A Delsarte–Yudin test of 2 mutually unbiased bases in dimension 23 as a ground state of 1/(r² + 2) on ℂP²²

N = 46 pure states of a system with 23 levels act as classical particles. Unit vectors x and y have the distance r = √(1 − |⟨x,y⟩|²). The energy E sums 1/(r² + 2) over all 1035 pairs, and E₀ is its minimum. The candidate is 2 of the 24 mutually unbiased bases that are known to exist here.

Bounds are rounded outwards (lower ones down, upper ones up). Unlike other decimals, differences from a bound (also as percentages) use its printed value.

A vector is orthogonal to the 22 others of its basis, and has squared overlap 1/23 with the 23 in other bases.

With t = |⟨x,y⟩|², a pair has f(t) = 1/(3 − t). The zonal polynomials of ℂP²² are P₁ = (23t − 1)/22, P₂ = (300t² − 48t + 1)/253, P₃ = (2925t³ − 975t² + 75t − 1)/2024, … Decimals are calculated from unrounded values, and then rounded.
t | partners n | f | P₁ | P₂ | P₃
0 | 22 | 1/3 | −1/22 | 1/253 | −1/2024
1/23 | 23 | 23/68 | 0 | −25/12167 | 91/279841
So E/N = ½ Σ n f = 3083/408. The candidate's structure factors S_k = 1 + Σ n P_k are S₁ = 0, S₂ = 550/529, S₃ = 48503/48668, so it's a 1-design. Any configuration's S_k are sums of squares, and for h = Σ c_k P_k,
2E/N = 46c₀ − h(1) + Σ n (f − h) + Σ_(k≥1) c_k S_k.
A bound needs h ≤ f and c₁, c₂, … ≥ 0.

Interpolating f at its own 0, 1/23, 1/23 gives Newton coefficients 1/3, 23/204, 529/13872, and h = 56315/166464 + (6479/57800) P₁ + 0.032159987 P₂. It proves E₀/N ≥ 7.53965, and misses the candidate by (c₂S₂)/2 ≈ 0.0167.

With S₁ = 0 the 45 partners have the mean t = 1/45, so Jensen's inequality suggests a tangent there. At t = 1/45, f = 45/134 and f′ = 2025/17956, so the tangent is h = 34920/103247 + (22275/206494) P₁. The slack f − h = (2025/17956)(t − 1/45)²/(3 − t) is nonnegative on [0, 1). Hence E₀/N ≥ (46c₀ − h(1))/2 = (46 × 34920/103247 − 4005/8978)/2, and
7.555970 ≤ E₀/N ≤ 7.556373.

These bounds differ by 0.000403, which is 0.73% of the 0.0555 saved over random positions. Of the slack, 50.7% comes from t = 0 and 49.3% from t = 1/23. The candidate is not a ground state: numerical descent reaches a verified E/N ≤ 7.555971, which is below the candidate's E/N by 0.000402, or over 99% of the gap. So 7.555970 ≤ E₀/N ≤ 7.555971.